Casimir inequalities for the spin-(1, 1, ½, ½) Heisenberg polyacene strip

Each cell n ∈ ℤ has spins aₙ, bₙ, cₙ and dₙ of lengths 1, 1, ½ and ½ (ħ = 1), and

H = Σₙ [2 (aₙ·cₙ + bₙ·dₙ + cₙ·aₙ₊₁ + dₙ·bₙ₊₁) + 3 aₙ·bₙ].

Bound the ground-state energy per cell, e, in exact rationals by adding angular momenta.

Bounds and percentage ranges are rounded outwards (lower ends down, upper ends up). The gap and percentages come from the printed bounds.

Averaged over n, let x = ⟨aₙ·cₙ + bₙ·dₙ + cₙ·aₙ₊₁ + dₙ·bₙ₊₁⟩/4 and y = ⟨aₙ·bₙ⟩, so that e = 8x + 3y. A block here is two groups of spins, with one coupling inside each and one between them. The pairs in a group of total length A add up to [A(A + 1) − Σs(s + 1)]/2, and groups of lengths A ≥ B have a scalar product in [−B(A + 1), AB]. A block's lowest level, averaged over its images under the lattice's symmetries, is a linear inequality on the means, and a linear program combines these.

Single bonds give x ≥ −1 and y ≥ −2, so e ≥ −8 − 6 = −14.

Blocks of three spins:
- c₁·(a₁ + a₂) ≥ −½×(2 + 1), so x ≥ −3/4 (the last optimum had −1).
- a₁·(b₁ + c₁) ≥ −1×(3/2 + 1), so x + y ≥ −5/2 (was −3).
Then e = 5x + 3(x + y) ≥ −15/4 − 15/2 = −45/4 = −11.25. An optimal point is x = −3/4, y = −7/4.

Blocks of four spins:
- a₂·(c₁ + b₂ + c₂) ≥ −1×(2 + 1), so 2x + y ≥ −3 (was −13/4).
Then e = 2x + 3(2x + y) ≥ −3/2 − 9 = −21/2 = −10.5. An optimal point is x = −3/4, y = −3/2. Such blocks of five or six gain nothing in x and y alone.

All two-group blocks of up to six among seven consecutive spins (ordered a₁, b₁, c₁, d₁, a₂, …), with 10 unknowns, stay at −21/2.

From above, take products of blocks in which two groups at full length are coupled to their least total spin. The projection theorem gives the moments, and a bond between blocks has their product. Periods of 1 and 2 cells were searched.
- Single spins, repeated every cell: point a₁, d₁ up and b₁, c₁ down. Then x = −1/2 and y = −1, so e ≤ −7.
- Pairs: nothing lower was found.
- Up to five spins, repeated every two cells: couple d₁ + a₂ + d₂ (spin 2) with b₂ to total spin 1, pointing down, so that, for example, ⟨a₂·b₂⟩ = −3/2, ⟨d₁·b₂⟩ = −3/4, ⟨aᶻ₂⟩ = −3/4, ⟨dᶻ₁⟩ = −3/8 and ⟨bᶻ₂⟩ = 1/2; likewise c₂ + b₃ + c₃ with a₃, pointing up. Then x = (−4×3/4 − 4×9/32)/8 = −33/64 and y = −3/2, so e ≤ −69/8 = −8.625.

Numerically, weighted clusters of 10 spins certify e ≥ −9.928 (0.3 s for the best cluster tried), and a matrix-product state of bond dimension 32 certifies e ≤ −9.746 (0.9 s). The gap between the rational bounds −21/2 and −69/8 is 1.88, about 19% of |e| ≈ 9.746. By the numerical bounds, the rational lower bound's own error is 30 to 41% of that gap.

The matrix-product state has x = −0.6392 and y = −1.5443 (uncertified). Its excess over −21/2 is the sum of each inequality's slack times its multiplier:

inequality | slack | multiplier | product
x ≥ −3/4 | 0.1108 | 2 | 0.2216
2x + y ≥ −3 | 0.1773 | 3 | 0.5319

These products, from the rounded means, add up to 0.7535.

With coupling J on the y bonds, e = 8x + Jy. The inequalities above give:

J | optimal x, y | e ≥
0 to 4 | −3/4, −3/2 | −6 − (3/2)J
4 to 8 | −1/2, −2 | −4 − 2J